CN¹²⁺ at a bond length of 0.8, lowest δ state: a moment bootstrap for the energy, and which identities to add

An electron moves around two fixed nuclei on the z axis: A, of charge 7, at z = −0.4, and B, of charge 6, at z = 0.4. Its distances are a from A and b from B. E is the lowest level with angular momentum 2 about the z axis. In atomic units, without the constant Coulomb energy between A and B,
  H = −∇²/2 + V, with V = −7/a − 6/b.
A large variational calculation gives E ≈ −7.75727 (computed), and the continuum for this symmetry starts at 0. The task is to prove a lower bound without a basis set.

Use the prolate spheroidal coordinates λ = 5(a + b)/4 and μ = 5(a − b)/4, and let p = λ² − μ², so that λ ≥ 1, −1 ≤ μ ≤ 1 and V = 5μ/(2p) − 65λ/(2p). The lowest state is unique and has no nodes beyond those that its symmetry forces, so it is χ times a function of λ and μ, where χ = (x + iy)². As ∇²χ = 0, ∇²(χf) = χΔf, where Δf = ∇²f + 2∇χ·∇f/χ. Then
  |∇λ|² = 25(λ² − 1)/(4p), |∇μ|² = 25(1 − μ²)/(4p), ∇λ·∇μ = 0, Δλ = 75λ/(2p), Δμ = −75μ/(2p).

Let ψ be the lowest state, ⟨X⟩ the mean of X with weight |ψ|², and g = ∇ ln(ψ/χ). For any function f, ⟨f(H − E)⟩ = 0, which after integrating by parts reads
  ⟨f|g|²/2 + f(V − E) − Δf/4⟩ = 0.
For any vector field Y, integrating by parts gives
  ⟨Y·g + div Y/2⟩ = 0,
where div includes the weight |χ|², so that div(h∇v) = ∇h·∇v + hΔv. Here Y and ∇f must stay bounded near the charges, have no jumps, and grow at most like a power, so that no boundary term is left. The bootstrap keeps a few of these identities, forgets that they come from a wave function, and allows any probability distribution of the configuration and of g that satisfies them. The bound is the lowest energy of any allowed distribution. An identity that this distribution already satisfies can't improve it alone. One that it violates may not either, if other distributions tie with it. To prove a bound, add the identities with multipliers, so that f and Y become sums. Completing the square in g gives
  ⟨f(V − E) − Δf/4 + div Y/2 − |Y|²/(2f)⟩ ≤ 0, provided that f ≥ 0.
So if the function in these brackets is nowhere negative with E₀ in place of E, then (E − E₀)⟨f⟩ ≥ 0, and E ≥ E₀. “Proved” means that this was verified rigorously for all configurations by Bernstein subdivision. Proved bounds are rounded down, and the gaps and their percentages come from the bounds and E as printed. Limits are for ε → 0⁺, and a vanishing probability can still add to a mean that is large there. The distributions are rounded, so they meet even the kept identities only to within about 3% of their terms.

Each round scans a list of 19 simple identities for single additions, taking each f with its matching Y. It also looks for groups, by adding all the identities up to some degree and, if they gain, dropping the least useful in turn. It sets aside additions that gain too little, are numerically doubtful, or would bring more than 6 new identities or 17 in all. Of the rest it keeps the one with the largest estimate of ln(old gap/new gap)/(n + 1), even if another has a better bound. Here n is the number of identities added, and the gap is to the computed E. Any other additions shown are picked afterwards, and only if their bounds are worse and don't nearly tie. The tests on the distributions also come afterwards, and play no part in the choice.

Start with (1) and (2):
  (1) f = 1: ⟨|g|²⟩/2 + 5⟨μ/p⟩/2 − 65⟨λ/p⟩/2 − E = 0.
  (2) Y = ∇λ: ⟨∇λ·g⟩ + 75⟨λ/p⟩/4 = 0.
With f = 1 and Y = 1.87∇λ, E ≥ −11 is proved, which leaves a gap of 3.2 to the computed E.
The allowed distribution with the lowest energy is about this one (computed), which no wave function has:
  probability 1 at λ = 1/ε + 1, μ = 0 (far away, in the midplane), with g = −1.87∇λ
  probability 1.2ε at λ = 1, μ = ε − 1 (at A), with g = −1.87∇λ

Round 1. Some of the candidate identities, tested on this distribution with E = −11:
  (3) Y = ∇μ: ⟨∇μ·g⟩ − 75⟨μ/p⟩/4 = 0.
    Here the left side is 0 + 11.3 ≈ 11.3.
  (4) Y = μ∇μ: ⟨μ∇μ·g⟩ + 25⟨1/p⟩/8 − 175⟨μ²/p⟩/8 = 0.
    Here the left side is 0 + 1.9 − 13.1 ≈ −11.2.
  (5) f = λ: ⟨λ|g|²⟩/2 − 75⟨λ/p⟩/8 − 65⟨λ²/p⟩/2 + 5⟨λμ/p⟩/2 − E⟨λ⟩ = 0.
    Here the left side tends to +∞.
  (6) Y = λ∇λ: ⟨λ∇λ·g⟩ + 175⟨λ²/p⟩/8 − 25⟨1/p⟩/8 = 0.
    Here the left side tends to −∞.
Adding identities to those kept so far would give (computed):
  (3): E ≥ −9.4
  (4): E ≥ −8.0
  (5) and (6): E ≥ −10.2
Keep (4). With f = 1 and Y = 1.51∇λ − 0.54μ∇μ, E ≥ −8.02 is proved, which leaves a gap of 0.26.
The allowed distribution with the lowest energy is about this one (computed), which no wave function has:
  probability 1 at λ = 2.4, μ = −0.4 (0.80 from A), with g = −1.51∇λ − 0.22∇μ

Round 2. Some of the candidate identities, tested on this distribution with E = −8.02:
  (7) f = μ: ⟨μ|g|²⟩/2 + 75⟨μ/p⟩/8 − 65⟨λμ/p⟩/2 + 5⟨μ²/p⟩/2 − E⟨μ⟩ = 0.
    Here the left side is −2.43 − 0.67 + 5.57 + 0.07 − 3.21 ≈ −0.67.
  (8) Y = μ∇λ: ⟨μ∇λ·g⟩ + 75⟨λμ/p⟩/4 = 0.
    Here the left side is 3.21 − 3.21 ≈ 0.00.
  (9) Y = λ∇μ: ⟨λ∇μ·g⟩ − 75⟨λμ/p⟩/4 = 0.
    Here the left side is −0.50 + 3.21 ≈ 2.71.
  (3) as above.
    Here the left side is −0.21 + 1.34 ≈ 1.13.
Adding identities to those kept so far would give (computed):
  (7) and (8): E ≥ −7.889
  (9): E ≥ −7.859
  (8): no gain (meaning under about 1% of what is left to gain)
  (3): E ≥ −7.851
Keep (3). With f = 1 and Y = 1.48∇λ + (0.15 − 0.375μ)∇μ, E ≥ −7.853 is proved, which leaves a gap of 0.096.

Round 3. Some of the candidate identities:
  (10) f = λ²: ⟨λ²|g|²⟩/2 + 25⟨1/p⟩/8 − 175⟨λ²/p⟩/8 − 65⟨λ³/p⟩/2 + 5⟨λ²μ/p⟩/2 − E⟨λ²⟩ = 0.
Adding identities to those kept so far would give (computed):
  (5) and (6): E ≥ −7.828
  (8): no gain
  (6) and (10): E ≥ −7.775
Keep (6) and (10). Leaving one of them out would give, for example (computed):
  (10) alone: no gain
With f = 1 + 0.005λ² and Y = (1.358 + 0.072λ)∇λ + (0.152 − 0.38μ)∇μ, E ≥ −7.7752 is proved, which leaves a gap of 0.018.
The allowed distribution with the lowest energy is about this one (computed), which no wave function has:
  probability 0.63 at λ = 2.02, μ = −0.2 (0.73 from A), with g = −1.47∇λ − 0.22∇μ
  probability 0.31 at λ = 3.78, μ = 0.96 (1.1 from B), with g = −1.52∇λ + 0.2∇μ
  probability 0.06 at λ = 3.69, μ = −0.53 (1.3 from A), with g = −1.52∇λ − 0.33∇μ

Round 4. Some of the candidate identities, tested on this distribution with E = −7.7752:
  (9) as above.
    Here the left side is −0.432 − 0.232 ≈ −0.664.
  (7) as above.
    Here the left side is 1.27 − 0.11 − 0.40 + 0.07 + 1.09 ≈ 1.92.
  (11) f = μ²: ⟨μ²|g|²⟩/2 − 25⟨1/p⟩/8 + 175⟨μ²/p⟩/8 − 65⟨λμ²/p⟩/2 + 5⟨μ³/p⟩/2 − E⟨μ²⟩ = 0.
    Here the left side is 2.30 − 0.57 + 0.63 − 3.19 + 0.05 + 2.55 ≈ 1.77.
  (12) Y = μ²∇μ: ⟨μ²∇μ·g⟩ + 25⟨μ/p⟩/4 − 25⟨μ³/p⟩ = 0.
    Here the left side is −0.008 − 0.071 − 0.465 ≈ −0.544.
  (8) as above.
    Here the left side is −1.64 + 0.23 ≈ −1.41.
  (13) Y = μ²∇λ: ⟨μ²∇λ·g⟩ + 75⟨λμ²/p⟩/4 = 0.
    Here the left side is −3.03 + 1.84 ≈ −1.19.
  (5) as above.
    Here the left side is 16.5 − 3.9 − 33.4 + 0.03 + 20.7 ≈ −0.07.
Adding identities to those kept so far would give (computed):
  (9): E ≥ −7.7740
  (7) and (8): E ≥ −7.7718
  (7), (11), (12) and (13): E ≥ −7.7674
  (8): E ≥ −7.7740
  (5): E ≥ −7.7722
Keep (7), (11), (12) and (13). Leaving one of them out would give, for example (computed):
  (7), (11) and (12) alone: E ≥ −7.7690
  (7), (11) and (13) alone: E ≥ −7.7708
With f = 1 − 0.0013μ + 0.0055λ² + 0.038μ² and Y = (1.34846 + 0.078λ + 0.05μ²)∇λ + (0.15 − 0.338μ − 0.008μ²)∇μ, E ≥ −7.7678 is proved, which leaves a gap of 0.011.
One more round was tried, but did not end in a better proved bound.

With 10 identities, the gap is 0.32% of the first one, and 0.14% of the binding energy.